Exactly solvable pieces for the spin-1/2 Heisenberg model on the triangle-decorated body-centred cubic lattice, J = (1, 1)

Spins 1/2 sit on the infinite body-centred cubic lattice with an extra site joined to both ends of every bond. Its 3D cell has five sites (A, B1 to B4), and A(1,0,0) is A shifted by (1,0,0) cells. Each cell's twelve bonds form two symmetry classes:
class 1, J₁ = 1: A–A(1,0,0), A–A(0,1,0), A–A(0,0,1), A–A(1,1,1) (original bonds, making a connected net)
class 2, J₂ = 1: A–B1, A–B1(0,0,−1), A–B2, A–B2(1,0,0), A–B3, A–B3(−1,−1,−1), A–B4, A–B4(0,1,0) (making a connected net)
H = Σ J Sᵢ·Sⱼ counts each bond once, with ħ = 1. Bound the ground-state energy per site, e.

Decimal bounds are rounded outwards (lower ones down, upper ones up). Gaps and percentages come from the printed numbers.

Let cₖ be the mean of ⟨S·S⟩ over class k. The classes have 4/5 and 8/5 bonds per site, so e = (4/5)c₁ + (8/5)c₂. An operator inequality on a small piece, averaged over its symmetry copies, constrains c₁ and c₂ in any state. Minimizing e under such constraints gives a lower bound. A piece's sites are numbered as listed, and a sum of spins shares its letter with its quantum number.

Single bonds allow −3/4 ≤ c₁, c₂ ≤ 1/4, so e ≥ −9/5, with the optimum c = (−3/4, −3/4).

Stars.
(a) On the eight-arm star {A, B1, B2, B3, B4, B1(0,0,−1), B2(1,0,0), B4(0,1,0), B3(−1,−1,−1)}, K = S₂+…+S₉ and T = S₁+K give S₁·K = (1/2)T(T+1) − (1/2)K(K+1) − 3/8, with minimum −5/2 at (K, T) = (4, 7/2) (next −2 at (3, 5/2), then −3/2 at (2, 3/2)). Its eight bonds of class 2 give 8c₂ ≥ −5/2, which the last optimum's −6 violates.
(b) On the 16-arm star {A, B1, B2, B3, B4, A(1,0,0), A(−1,0,0), A(0,1,0), A(0,−1,0), A(0,0,1), A(0,0,−1), B1(0,0,−1), B2(1,0,0), B4(0,1,0), A(1,1,1), A(−1,−1,−1), B3(−1,−1,−1)}, K = S₂+…+S₁₇ and T = S₁+K give S₁·K = (1/2)T(T+1) − (1/2)K(K+1) − 3/8, with minimum −9/2 at (K, T) = (8, 15/2) (next −4 at (7, 13/2), then −7/2 at (6, 11/2)). Its eight class-1 and eight class-2 bonds give 8c₁ + 8c₂ ≥ −9/2, which the last optimum's −12 violates.
By (a) and (b), e = (1/10)(8c₂) + (1/10)(8c₁ + 8c₂) ≥ −1/4 − 9/20 = −7/10, now at c = (−1/4, −5/16).

Simplices.
(c) On the triangle {A, B1, A(0,0,1)}, T = S₁+S₂+S₃ gives S₁·S₂ + S₁·S₃ + S₂·S₃ = (1/2)T(T+1) − 9/8, with minimum −3/4 at T = 1/2 (next 3/4 at 3/2). Its bonds 1–3 (class 1) and 1–2, 2–3 (class 2) give c₁ + 2c₂ ≥ −3/4, which the last optimum's −7/8 violates.
By (c), e = (4/5)(c₁ + 2c₂) ≥ −3/5, now at c = (−5/16, −7/32).

Complete multipartite pieces.
(d) On the complete bipartite graph of 2 + 4 sites {A, A(1,1,0), A(1,0,0), A(0,1,0), A(0,0,−1), A(1,1,1)}, K = S₁+S₂, L = S₃+S₄+S₅+S₆ and T = K+L give K·L = (1/2)T(T+1) − (1/2)L(L+1) − (1/2)K(K+1), with minimum −3 at (K, L, T) = (1, 2, 1) (next −2 at (1, 1, 0)). Its eight bonds of class 1 give 8c₁ ≥ −3, which the last optimum's −5/2 satisfies.
They gain nothing, as c = (−5/16, −7/32) still satisfies the one inequality kept for these pieces.

Pieces with weighted inner bonds gain nothing, as c = (−5/16, −7/32) still satisfies both inequalities kept for these pieces: −2c₁ − c₂ ≥ −3/4, from weights 1 (2–3) and −2 (1–2, 1–3) on the triangle {A, B1, A(0,0,1)}; and c₁ − 4c₂ ≥ −3/4, from weights 1 (2–3) and −2 (1–2, 1–3) on the triangle {B1, A, A(0,0,1)}.

Trial states give upper bounds.
Point the spins in a plane, with A at 0°, B1 at 120°, B2 at 120°, B3 at 120°, B4 at 240°, and turn them by 120°, 240° and 240° per cell along the three axes. Then c₁ = (1/4)cos 120° and c₂ = (1/4)cos 120°, so e ≤ −3/10 = −0.3.
Put B1, B2, B3 and B4 down and A up in every cell. Then 0 of 4 and 8 of 8 bonds are antiparallel, so c = (1/4, −1/4) and e ≤ −1/5 = −0.2.
On each antiparallel bond, with i up and j down, now apply exp(−2iθ SˣᵢSʸⱼ), and write s = sin θ, u = cos θ. These gates commute, and a partner of spin S shortens a site's mean spin by u^(2S). Summing 2S over a site's partners gives m = 8 (A) and 2 (B1, B2, B3, B4). With g = uᵐ⁻¹, a gated bond's ⟨S·S⟩ is multiplied by gᵢgⱼ + s(gᵢ + gⱼ), and any other's by u^(2S) for each partner that its ends don't share:
  c₁ = (1/4)u¹⁴
  c₂ = −(1/4)u⁸ − (1/4)su − (1/4)su⁷
At s = 0.36, c ≈ (0.0946, −0.2828) and e ≤ −0.3768.

Each row keeps the pieces above it, except in the last column. Gaps run from the exact fractions above to the −0.3768 of the gated state, relative to its magnitude.
pieces added | inequalities kept for these pieces (the strongest for each left side) | e ≥ | gap | e ≥ from these and single bonds
single bonds | 4 | −1.8000 | 378% | −1.8000
stars | 3 | −0.7000 | 86% | −0.7000
simplices | 1 | −0.6000 | 59% | −0.6000
complete multipartite pieces | 1 | −0.6000 | 59% | −1.5000
pieces with weighted inner bonds | 2 | −0.6000 | 59% | −1.8000
The last column also rests on:
  for complete multipartite pieces, e = (8/5)c₂ + (1/10)(8c₁) ≥ −6/5 − 3/10 = −3/2
Of the inequalities kept in all rows together, one isn't printed above, as no bound in the table needs it.

So −0.6000 ≤ e ≤ −0.3768. With e ≤ −0.3768, single bonds and the lettered inequalities force −0.375 ≤ c₁ ≤ 0.154; −0.313 ≤ c₂ ≤ −0.048.

Varying J₂ alone also uses:
  8c₁ ≥ −5/2, from equal weights on the eight-arm star {A, A(1,0,0), A(−1,0,0), A(0,1,0), A(0,−1,0), A(0,0,1), A(0,0,−1), A(1,1,1), A(−1,−1,−1)}
The bound is then a broken line:
J₂ | optimal c | e ≥
0 to 1 | (−5/16, −7/32) | −1/4 − (7/20)J₂
1 to 2 | (−1/8, −5/16) | −1/10 − (1/2)J₂